Four strictly correlated electrons in a row of two Gaussian dots

On a continuous line, the density ρ is a sum of normalized peaks, with weights 2 for exp(−0.25x²) and 2 for exp(−(x − 2)²). Pairs at distance d repel with w = 1/d. V is the least mean repulsion of any plan, a joint distribution of the four positions with density ρ.

Bounds on the repulsion are rounded outwards (lower ones down, upper ones up), but the terms of a sum to the nearest. Gaps come from the printed numbers.

Let N(x) be the mean number to the left of x. For falling, convex w, Seidl's plan is optimal (Colombo, De Pascale and Di Marino): draw t uniformly from (0, 1), and put the electrons where N(x) = t, t + 1, t + 2 and t + 3. It keeps the count in every interval as steady as whole numbers allow. Here the electrons' territories meet at x = −0.01, 1.33 and 2.12.

To bound its energy, cut t into K equal slices. Since w is convex, a pair's mean repulsion in a slice is at least w at its mean distance (Jensen), and at most the chord of w there, drawn across all distances that the positions' ranges allow (w at the least, if they are unbounded). For K = 5, with the chords from unrounded positions:
t | ranges of the positions | mean positions | repulsion ≥ | ≤
0 to 0.2 | −∞ to −1.81, −0.01 to 0.33, 1.33 to 1.51, 2.12 to 2.28 | −2.482, 0.160, 1.422, 2.198 | 0.379 + 0.256 + 0.214 + 0.792 + 0.491 + 1.289 ≥ 3.42 | 3.81
0.2 to 0.4 | −1.81 to −1.19, 0.33 to 0.63, 1.51 to 1.67, 2.28 to 2.46 | −1.477, 0.483, 1.589, 2.366 | 0.510 + 0.326 + 0.260 + 0.904 + 0.531 + 1.287 ≥ 3.81 | 3.98
0.4 to 0.6 | −1.19 to −0.74, 0.63 to 0.91, 1.67 to 1.82, 2.46 to 2.67 | −0.96, 0.77, 1.74, 2.56 | 0.578 + 0.370 + 0.284 + 1.031 + 0.559 + 1.220 ≥ 4.04 | 4.21
0.6 to 0.8 | −0.74 to −0.36, 0.91 to 1.14, 1.82 to 1.97, 2.67 to 2.98 | −0.55, 1.02, 1.89, 2.81 | 0.6369 + 0.4098 + 0.2976 + 1.1494 + 0.5587 + 1.0870 ≥ 4.13 | 4.31
0.8 to 1 | −0.36 to −0.01, 1.14 to 1.33, 1.97 to 2.12, 2.98 to ∞ | −0.182, 1.237, 2.043, 3.337 | 0.705 + 0.449 + 0.284 + 1.241 + 0.476 + 0.773 ≥ 3.92 | 4.59

Averaging over the slices, with the last upper bound standing for V in gap/V:
K | V ≥ | V ≤ | gap/V | time
1 | 3.75 | no bound | – | <0.01 s
2 | 3.83 | 5.90 | 53% | 0.01 s
5 | 3.864 | 4.180 | 8.1% | 0.02 s
20 | 3.8819 | 3.9094 | 0.71% | 0.07 s
100 | 3.88361 | 3.88608 | 0.064% | 0.3 s
500 | 3.88379 | 3.88410 | 0.0080% | 2 s

The dual certificate is the Kantorovich potential u, whose slope at x is the leftward force from the other electrons when one is at x. With u(−∞) = 0, uncertified and from unrounded positions:
x | ρ | N(x) | the others | u′ | u
−3.5 | 0.026 | 0.013 | 0.0, 1.3, 2.1 | 0.16 | 0.67
−3 | 0.059 | 0.034 | 0.0, 1.4, 2.1 | 0.20 | 0.76
−2.5 | 0.12 | 0.077 | 0.1, 1.4, 2.2 | 0.26 | 0.87
−2 | 0.21 | 0.157 | 0.3, 1.5, 2.2 | 0.33 | 1.02
−1.5 | 0.32 | 0.289 | 0.5, 1.6, 2.4 | 0.43 | 1.21
−1 | 0.44 | 0.480 | 0.7, 1.7, 2.5 | 0.54 | 1.45
−0.5 | 0.53 | 0.724 | 1.1, 1.9, 2.8 | 0.68 | 1.75
0 | 0.58 | 1.005 | −4.0, 1.3, 2.1 | 0.72 | 2.13
0.5 | 0.65 | 1.310 | −1.4, 1.6, 2.4 | 0.85 | 2.51
1 | 0.85 | 1.678 | −0.6, 1.9, 2.8 | 1.22 | 3.02
1.5 | 1.2 | 2.191 | −1.9, 0.3, 2.3 | 0.88 | 3.61
2 | 1.3 | 2.843 | −0.3, 1.2, 3.1 | −0.82 | 3.70
2.5 | 1.0 | 3.443 | −1.1, 0.7, 1.7 | −1.95 | 2.81
3 | 0.47 | 3.809 | −0.3, 1.1, 2.0 | −1.33 | 1.98
3.5 | 0.15 | 3.953 | −0.1, 1.3, 2.1 | −0.78 | 1.46

Moving the peaks, with their shapes fixed (K = 200):
centres | V ≥ | V ≤
0, 1 | 4.9040 | 4.9051
0, 1.5 | 4.4072 | 4.4084
0, 3 | 3.03131 | 3.03207
0, 4 | 2.52434 | 2.52502